Two qubits with antisymmetric exchange, and one mode with transverse coupling

With Pauli matrices X, Y, Z and an untruncated oscillator a, in units of a's quantum,
H = −0.25(X₁Z₂ − Z₁X₂) + a†a + 0.6(X₁ − X₂)(a + a†).
Bound the ground energy E from below, by sums of squares and by constraints on the ground state's moments.

Bounds are rounded outwards (lower ones down, upper ones up). Gaps and percentages come from the printed numbers, unless stated otherwise.

H is real and commutes with Y₁Y₂(−1)^(a†a). A Ritz state with up to 16 quanta gives E ≤ −1.501300, which is S ≈ 1.00 below the uncoupled level at −0.500. Dropping the square A†A with A = 0.6(X₁ − X₂) + a leaves −0.72 + 0.72X₁X₂ − 0.25(X₁Z₂ − Z₁X₂), so E ≥ −1.5966, a gap of 0.095 S.

Any other squares A†A may be dropped too, if what remains acts on the qubits alone. Letting A combine a, a† and qubit operators of the same symmetry gives −1.5235, closing 77% of that gap. Further terms in A, the best pair first, with the runners-up in brackets:
X₁X₂a and X₁X₂a†: −1.5033, 98% closed (in their place, the pair with Y₁Y₂a would reach about −1.5151 and that with Z₁Z₂a −1.5156).
Y₁Y₂a and Y₁Y₂a†: −1.5025, 99% closed (in their place, the pair with Z₁Z₂a would reach about −1.5025 and that with iY₁a −1.5026).
X₁Z₂a and X₁Z₂a†: −1.50192, 99% closed (in their place, the pair with Z₁X₂a would reach about −1.50192 and that with iY₁a −1.50196).
Z₁Z₂a and Z₁Z₂a†: −1.50161, 99.7% closed (in their place, the pair with iY₁a would reach about −1.50161 and that with iY₂a −1.50161).

Allowing every A that is linear in the oscillator is the same as minimizing ⟨H⟩ over moments of degree 2 with all ⟨A†A⟩ ≥ 0, and gives −1.50161. An eigenstate also has ⟨[H, O]⟩ = 0, which that optimum violates. Of the most violated cases, these four gain most, with shares from unrounded bounds:
[H, X₁X₂a²] = 1.2(X₁a − X₂a) + 0.5i(Y₁a² − Y₂a²) − 2X₁X₂a² has the mean −0.022. Imposed alone, it closes under 1% of what is left.
[H, iZ₁Y₂a] = 0.6(Y₁Y₂ + Z₁Z₂) − 0.5Z₂a − iZ₁Y₂a + 1.2(Y₁Y₂a² + Y₁Y₂a†a + Z₁Z₂a² + Z₁Z₂a†a) has the mean 0.0016. Imposed alone, it closes under 1% of what is left.
[H, Z₁a] = −0.6iY₁ + 0.6Z₁X₂ − Z₁a + 0.5iY₁Z₂a − 1.2i(Y₁a² + Y₁a†a) has the mean 0.029. Imposed alone, it closes under 1% of what is left.
[H, Z₂a] = 0.6iY₂ − 0.6X₁Z₂ − Z₂a − 0.5iZ₁Y₂a + 1.2i(Y₂a² + Y₂a†a) has the mean 0.029. Imposed alone, it closes under 1% of what is left.
A ground state has ⟨O†[H, O]⟩ ≥ 0 as well, since O cannot lower its energy. One case limits the fourth moment:
O = a²: ⟨1.2(X₁a†²a − X₂a†²a) + 2a†²a²⟩ ≤ 0.

In the table O runs over the products whose commutator fits the degree, and ⟨Oᵢ†[H, Oⱼ]⟩ is a positive matrix.
constraints | moments | lower bound | gap/S | time
degree 2: squares | 27 | −1.50161 | 3.1e-4 | 20 ms
and [H, O] | 27 | −1.50155 | 2.5e-4 | 20 ms
and O†[H, O] | 27 | −1.50143 | 1.3e-4 | 50 ms
degree 4: squares alone | 65 | −1.50161 | 3.1e-4 | 40 ms
and O†[H, O] for O = a² | 65 | −1.50161 | 3.1e-4 | 30 ms
and [H, O] | 65 | −1.501347 | 4.7e-5 | 40 ms
and O†[H, O] | 65 | −1.501322* | 2.2e-5 | 0.1 s
*Proved, but the solver was too inaccurate to tell whether these constraints give more.
Squares of degree 4 alone gain nothing, as their quartic terms cannot cancel. The solver's residuals are bounded with the ground state's ‖aᵏψ‖ ≤ 1.2ᵏ, which follows from taking those powers for O. Maximizing ⟨H⟩ under the last row's constraints gives E ≤ −1.50109 with no trial state.

With ⟨H⟩ held below the Ritz bound, the sixth row encloses these moments of the equal mixture of ground states:
moment | first row's optimum (uncertified) | proved
⟨X₁Z₂⟩ | 0.247 | [0.245, 0.249]
⟨Z₁X₂⟩ | −0.247 | [−0.249, −0.245]
⟨X₁a⟩ | −1.126 | [−1.124, −1.121]
⟨X₂a⟩ | 1.126 | [1.121, 1.124]
⟨a²⟩ | 1.351 | [1.345, 1.349]
⟨a†a⟩ | 1.324 | [1.314, 1.318]